Closed-walk bounds for the Kitaev model on a partly bond-decorated martini lattice, K = (3, 2, 1)

Spins 1/2, with their three Pauli matrices Γ, sit on the infinite martini lattice with an extra site on each bond of one kind. Its 2D cell has seven sites (A1 to A3, B, C1 to C3), and C1(0,1) is C1 shifted by (0,1) cells. Each cell's nine bonds form three symmetry classes:
class 1, K₁ = 3: A1–A2, A1–A3, A2–A3 (original bonds, making triangles)
class 2, K₂ = 2: A1–C1, A2–C2, A3–C3 (making dimers)
class 3, K₃ = 1: B–C1(0,1), B–C2(1,0), B–C3 (making three-arm stars)
A site uses a different Γ for each of its bonds in H = Σ K ΓᵢΓⱼ. Bound the ground-state energy per site, e, without assuming a flux sector.

Bounds are rounded outwards (lower ones down, upper ones up). Gaps come from the printed bounds.

Kitaev's mapping turns H into free Majorana fermions with conserved bond signs uᵢⱼ = −uⱼᵢ = ±1. For the best signs, e = −⟨|ε|⟩/2, averaged over the eigenvalues ε of Mᵢⱼ = iKuᵢⱼ. Row sums show |ε| ≤ 8. The moments μₙ = ⟨εⁿ⟩ count closed walks, and odd loops cancel against their reverses. Let w₁, w₂ be the mean product of iu around these loops, from −1 (π flux) to 1:
w₁: A1–A2–A3–C3–B–C2(1,0)–A2(1,0)–A1(1,0)–C1(1,0)–B(1,−1)–C3(1,−1)–A3(1,−1)–A2(1,−1)–C2(1,−1)–B(0,−1)–C1, three 16-site loops a cell
w₂: A1–A2–A3–C3–B–C2(1,0)–A2(1,0)–A3(1,0)–A1(1,0)–C1(1,0)–B(1,−1)–C3(1,−1)–A3(1,−1)–A1(1,−1)–A2(1,−1)–C2(1,−1)–B(0,−1)–C1, one 18-site loop a cell
With ΣK² = 22 at A1, 3 at B and 5 at C1,
  μ₂ = 12
  μ₄ = 2484/7
  μ₆ = 84372/7
  μ₈ = 2922852/7
  μ₁₀ = 14508252
  μ₁₂ = 3530494932/7
  μ₁₄ = 17534997228
  μ₁₆ = 4267658547396/7 + (497664/7)w₁
  μ₁₈ = 148384549060836/7 + (66064896/7)w₁ + (1679616/7)w₂
  μ₂₀ = 5159409578776884/7 + 783198720w₁ + 33592320w₂

Cauchy–Schwarz gives e ≥ −√μ₂/2 ≥ −1.7321. An even polynomial that touches t = |ε| from above at 3/2 and 6 uses more:
  84564 + 46413t² − 1368t⁴ + 16t⁶ − 121500t = (2t − 3)²(t − 6)²(261 + 60t + 4t²) ≥ 0.
Averaging gives 121500⟨|ε|⟩ ≤ 2442480/7 for any flux. So e ≥ −20354/14175 > −1.4360.

For a trial sector, take u = 1 along each bond as listed, but −1 on B(0,1)–C3(0,1), repeated by (1,0) and (1,−2). Then w₁ = −1 and w₂ = 1, and this sector has μ₄ = 2484/7 and μ₆ = 84372/7. Hölder's inequality gives e ≤ −√(μ₂³/μ₄)/2 ≤ −1.1033, and polynomials under |ε| of degree 8, 12, 16, 20 and 60 give −1.3298, −1.3524, −1.3631, −1.3750 and −1.3849. An uncertified band sum is −1.3855.

Any even polynomial above |ε| on [0, 8] bounds e from below once every loop is given its worst flux. A linear program picks one of each degree, and Sturm's theorem checks it. The last two columns describe the uncertified optimum.
degree | loop types | e ≥ | relative gap to −1.3849 | touches at t | w₁, w₂
2 | 0 | −1.7321 | 25% | 3.5 | –
4 | 0 | −1.5968 | 15% | 2.8, 8.0 | –
6 | 0 | −1.4337 | 3.5% | 1.6, 5.9 | –
8 | 0 | −1.4306 | 3.3% | 1.6, 5.8, 8.0 | –
10 | 0 | −1.3980 | 0.95% | 0.9, 2.3, 5.9 | –
12 | 0 | −1.3968 | 0.86% | 0.9, 2.3, 5.9, 8.0 | –
14 | 0 | −1.3953 | 0.75% | 0.9, 2.3, 4.3, 5.9 | –
16 | 1 | −1.3945 | 0.69% | 0.8, 2.2, 3.6, 5.9, 8.0 | −1
18 | 2 | −1.3888 | 0.28% | 0.6, 1.8, 2.4, 5.9 | −1, 1
20 | 2 | −1.3888 | 0.28% | 0.6, 1.8, 2.4, 5.9 | −1, 1

The best lower bound is the table's entry for degree 18, from a separate polynomial that isn't printed. So −1.3888 ≤ e ≤ −1.3849. The 0.0039 between the bounds is too wide for this energy argument to fix the sign of w₁ or w₂.